Confining the equilibrium size of ¹E′ in two electrons on five charges 1/2 (trigonal bipyramid)

Two electrons move in the continuum around fixed point charges: X(1) and X(2) are the poles of a trigonal bipyramid with every edge R, and X(3), X(4) and X(5) go round its equator. In atomic units Ĥ = h₁ + h₂ + 1/r₁₂ + C/R, with h = −∇²/2 − (1/2)/r_X(1) − (1/2)/r_X(2) − (1/2)/r_X(3) − (1/2)/r_X(4) − (1/2)/r_X(5). Here C/R is the centres' exact repulsion, so C is 9·(1/4)/1 + (1/4)/1.633 ≈ 2.403. The point group is D3h, with X(1) at (0, 0, 0.82)R and X(3) at (0.58, 0, 0)R and the others placed by symmetry. E(R) is the lowest level in ¹E′ (transforming like x). Where is its minimum, with the shape held fixed?

Bounds are rounded outwards (lower ones down, upper ones up), C is rounded down in the bound for small R, and each chord's constant term comes from its rounded slope. Gaps and percentages come from the printed numbers, and the gaps are rounded up.

At each size, h is replaced by certified lower bounds on its levels, and 1/r₁₂ by the smaller (Q r₁₂ Q)⁻¹ on a set Q of orbital pairs. That is Bazley's lower bound on E, and it also gives a ρ below the next level. A normalized ψ of K correlated Gaussians gives the upper bound λ, with residual r = (Ĥ − λ)ψ. For a shift c that makes Ĥ + c positive, (Ĥ − E)(Ĥ − ρ)/(Ĥ + c) ≥ 0. This weighted form of Temple's inequality puts E within the gap μ(ρ + c)/(ρ − λ) of λ, for a certified μ ≥ ⟨r|(Ĥ + c)⁻¹|r⟩, rounded up far enough to cover the rounding of λ. An uncertified scan with a small basis locates the well and guides the choice of sizes. At R = 4.4, where ρ = −0.287 and c = 1.154:

K | λ | weighted gap
8 | −0.3345 | 0.00817·0.867/0.0475 ≤ 0.1492
16 | −0.3374 | 0.00179·0.867/0.0504 ≤ 0.0308
32 | −0.33803 | 0.000388·0.867/0.05103 ≤ 0.00660
64 | −0.33816 | 6.56×10⁻⁵·0.867/0.05116 ≤ 0.00112
128 | −0.338180 | 1.03×10⁻⁵·0.867/0.051180 ≤ 0.000175

The well's lowest upper bound is U = −0.338180, at R = 4.4. Other sizes, each with its own c, can do with fewer Gaussians where they lie well above that:

R | Bazley | ρ | K | λ | weighted gap | best lower bound L | seconds
1.2 | 0.1383 | 0.258 | 8 | 0.151 | 0.00775·2.956/0.107 ≤ 0.215 | 0.1383 | 24
2.8 | −0.3177 | −0.233 | 64 | −0.30972 | 5.87×10⁻⁵·1.399/0.07672 ≤ 0.00108 | −0.31080 | 53
3.8 | −0.3416 | −0.262 | 128 | −0.336061 | 9.15×10⁻⁶·1.116/0.074061 ≤ 0.000138 | −0.336199 | 110
4.15 | −0.3426 | −0.266 | 128 | −0.337892 | 8.93×10⁻⁶·1.065/0.071892 ≤ 0.000133 | −0.338025 | 110
4.4 | −0.3428 | −0.287 | 128 | −0.338180 | 1.03×10⁻⁵·0.867/0.051180 ≤ 0.000175 | −0.338355 | 120
4.65 | −0.3420 | −0.287 | 128 | −0.337907 | 1.08×10⁻⁵·0.837/0.050907 ≤ 0.000178 | −0.338085 | 130
4.95 | −0.3407 | −0.286 | 128 | −0.337077 | 8.58×10⁻⁶·0.809/0.051077 ≤ 0.000136 | −0.337213 | 130
5.8 | −0.3358 | −0.279 | 128 | −0.333128 | 1.03×10⁻⁵·0.767/0.054128 ≤ 0.000146 | −0.333274 | 130
8 | −0.3212 | −0.284 | 16 | −0.3192 | 0.00112·0.776/0.0352 ≤ 0.0247 | −0.3212 | 20
14 | −0.2952 | −0.282 | 8 | −0.2923 | 0.000368·0.887/0.0103 ≤ 0.0317 | −0.2952 | 22
27 | −0.2803 | −0.281 | 32 | −0.2721 | no bound | −0.2803 | 40
55 | −0.2610 | −0.259 | 8 | −0.26079 | 0.000157·1.208/0.00179 ≤ 0.10596 | −0.2610 | 35

Scaling lengths by R turns R²Ĥ into a kinetic energy plus R times a fixed potential, so R²E is concave and lies above its chords. Between sizes a and b, R²(E − U) is therefore at least its own chord less |U|(R − a)(b − R). Give each size with L > U the reach w = R√((L − U)/|U|), rounded down. By Cauchy–Schwarz, E stays above U between two sizes whose reaches add up to more than the step between them:

R | L − U | w | w + next w, against the step
1.2 | 0.476480 | 1.42 | 2.216 > 1.6
2.8 | 0.027380 | 0.796 | 1.086 > 1
3.8 | 0.001981 | 0.29 | 0.3788 > 0.35
4.15 | 0.000155 | 0.0888 | —
4.4 | −0.000175 | no reach | —
4.65 | 0.000095 | 0.0779 | 0.3419 > 0.3
4.95 | 0.000967 | 0.264 | 0.962 > 0.85
5.8 | 0.004906 | 0.698 | 2.488 > 2.2
8 | 0.016980 | 1.79 | 6.78 > 6
14 | 0.042980 | 4.99 | 16.09 > 13
27 | 0.057880 | 11.1 | 37.3 > 28
55 | 0.077180 | 26.2 | —

For small R, uniting the centres and dropping the electrons' repulsion (1s², charge 5/2) gives E ≥ −6.25 + 2.403/R, which is at least −0.25 up to R = 0.4. Its reach there is 0.204, and 1.624 > 0.8 joins it to R = 1.2. For large R, the lowest level of h is above −0.1615 at R = 55 and never falls on stretching (Lieb and Simon), so from there on E ≥ −0.3230 > U. Over all R, then, E is lowest between R = 4.15 and 4.65 (±5.7%). The chords there, rounded down to R²E ≥ 6.278390 − 2.915669R and 6.819995 − 3.038761R, keep E above −0.33851 and −0.33850, so that minimum is in [−0.33851, −0.338180]. The minimum is between 0.088180 and 0.08851 below separated centres with one 1s electron on a charge 1/2 and one 1s electron on another charge 1/2 (−1/8 − 1/8 = −0.25), a depth known to ±0.19%. Other ways of breaking up, or of changing shape, may lie lower. Bazley's bounds alone first exceed U at R = 2.8 and 5.8, going outwards.